Adsorption–desorption dynamics of a gas of hard rods

Each site of an infinite chain is empty (0) or holds a particle (1). There may be no pair of particles at distance 1. All allowed configurations have equal weight. A particle leaves at rate 1, and an empty site fills at the rate new weight/old weight. Bound the generator's gap Δ in equilibrium.

All bounds are rounded outwards (lower ones down, upper ones up). The percentage width comes from the printed bounds, as does the percentage after “at least”, which is rounded down.

Minus the generator is H = Σhᵢ, where hᵢ flips site i (the dot), and is a projector times the sum g of its two rates:
context | 0 → 1 | 1 → 0 | g
0·0 | 1 | 1 | 2
Elsewhere its value is forced.
The moves connect all fillings of 2 or more sites, so only constants are invariant.

Path coupling gives Δ ≥ κ if a one-site difference between two copies always heals faster, by κ, than it spreads. It spreads to a neighbour at the difference of that neighbour's two flip rates. The worst contexts, one for each net rate:
context | healing rate | spreading rates at offsets −1,1 | net
10·01 | 2 | 0, 0 | 2
00·01 | 2 | 1, 0 | 1
00·00 | 2 | 1, 1 | 0
So it fails.

On 2 free sites (in parentheses) between fixed ones, the nonzero blocks of H are
0(00,01,10)0: [[2,−1,−1], [−1,1,0], [−1,0,1]], eigenvalues 0, 1, 3
0(00,10)1 (and 1 more with this spectrum): [[1,−1], [−1,1]], eigenvalues 0, 2

On 3 free sites, the nonzero blocks of H are
0(000,001,010,100,101)0: [[3,−1,−1,−1,0], [−1,2,0,0,−1], [−1,0,1,0,0], [−1,0,0,2,−1], [0,−1,0,−1,2]], characteristic polynomial x(x − 2)(x³ − 8x² + 18x − 10), eigenvalues 0, 0.830, 2, 2.69, 4.48
0(000,010,100)1 (and 1 more with this spectrum): [[2,−1,−1], [−1,1,0], [−1,0,1]], eigenvalues 0, 1, 3
1(000,010)1: [[1,−1], [−1,1]], eigenvalues 0, 2

A short certificate, checked exactly, is M = 0.5{h₁,h₂} + 0.5{h₂,h₃} + {h₁,h₃} + 0.4h₁ + 0.8h₂ + 0.33h₃ ≥ 0, with h² = 2h. The anticommutators have total weight 1 at each distance up to 2, as in H², and farther terms commute and have products ≥ 0. So the translates of M add up to at most H² − 0.47H, and Δ ≥ 0.47.

The transfer matrix on 0, 1 is [[1,1], [1,0]]. From x² − x − 1 = 0 its top eigenvalue is (1 + √5)/2, with eigenvector (1, 0.6180). Unrounded, these give P(00) = 0.4472, P(01) = 0.2764, P(10) = 0.2764.

Upper bounds. A test function Σₓe^(ikx)uₓ gives Δ ≤ f/S, its Dirichlet form over its variance, per site. Below, [w] is 1 where the string w occurs and 0 elsewhere. For u = [0] at k = π, f sums probability × rate × |change|² over one direction of each move that contributes: (1→0) 0.2764 × 1 × 1. S is the Fourier sum of the covariances at all distances, and both come from unrounded values. The best few distinct bounds from each length of string, with k the best multiple of π/2 or π/3 for each u:
u | mean | covariance at distance 0, 1, … | k | S | f | Δ ≤
[0] | 0.724 | 0.200, −0.0764, 0.0292 | π | 0.4472 | 0.2764 | 0.619
[00] | 0.447 | 0.247, 0.0764, −0.0292 | 2π/3 | 0.224 | 0.276 | 1.24
[01] | 0.276 | 0.200, −0.0764, 0.0292 | π | 0.4472 | 0.2764 | 0.619
[000] | 0.276 | 0.200, 0.0944, 0.0292 | π | 0.1056 | 0.1459 | 1.39
[010] | 0.276 | 0.200, −0.0764, 0.0292 | π | 0.4472 | 0.2764 | 0.619
[0010] | 0.171 | 0.142, −0.0292, −0.0292, 0.0111 | π | 0.1056 | 0.1459 | 1.39
Optimizing u on 2, 3, 4, 7, 9 sites (1, 2, 3, 13, 34 parameters, 0.09 s) gives Δ ≤ 0.619, 0.585787, 0.585787, 0.585787, 0.585787 at k = π.

Lower bounds. Let εₘ be the least nonzero level of m consecutive terms with the worst fixed boundary. Terms more than 1 apart commute, so their products are ≥ 0, and ‖h‖ ≤ 2. Squaring the block and adding its translates, as Knabe did, then gives Δ ≥ (mεₘ − 2)/(m − 1). Gosset and Mozgunov's weights j(m + 1 − j) on the terms give (275/288)(ε₉ − 6/55) at m = 9. More flexibly, a semidefinite program makes Σᵢⱼhᵢhⱼ/(m − |i − j|) − γΣhᵢ/m + Y⊗1 − 1⊗Y ≥ 0 on the block, where Y acts on the excited states of m − 1 terms, within each class of strings that they connect. Over all translates Y cancels and only distant products are missing, so H² ≥ γH and Δ ≥ γ.
m | largest matrix | εₘ ≥ | that boundary | Knabe | Gosset–Mozgunov | unknowns in Y | γ | seconds
2 | 3 | 1 | 0…0 | none | none | 1 | none | 0.01
3 | 5 | 0.8299 | 0…0 | 0.244 | 0.319 | 5 | 0.522 | 0.03
4 | 8 | 0.7530 | 0…0 | 0.337 | 0.420 | 17 | 0.585786 | 0.02
5 | 13 | 0.7071 | 0…0 | 0.383 | 0.460 | – | not run | <0.01
6 | 21 | 0.6781 | 0…0 | 0.413 | 0.480 | – | not run | <0.01
7 | 34 | 0.6584 | 0…0 | 0.4348 | 0.491 | – | not run | <0.01
8 | 55 | 0.6444 | 0…0 | 0.450 | 0.497 | – | not run | 0.01
9 | 89 | 0.6341 | 0…0 | 0.463 | 0.501 | – | not run | 0.02

What mattered at m = 4. Each version of that inequality is limited by a worst block state (uncertified), whose products at distance 0, 1, … add up to about the best γ, in units of its energy. With Y = 0 it has 16, 34, 34, 16% of its energy on successive terms, whereas Y forces equal shares.
version | products by distance | γ
Y = 0 | 2.000, −1.722, 0.105, ≈0 | 0.382
no products beyond distance 1 | 2.000, −1.720 | 0.280
full | 2.000, −1.516, 0.101, ≈0 | 0.585786

So 0.585786 ≤ Δ ≤ 0.585787, a width of under 0.001% of the upper bound. The level ε₉ exceeds Δ by at least 8.2%.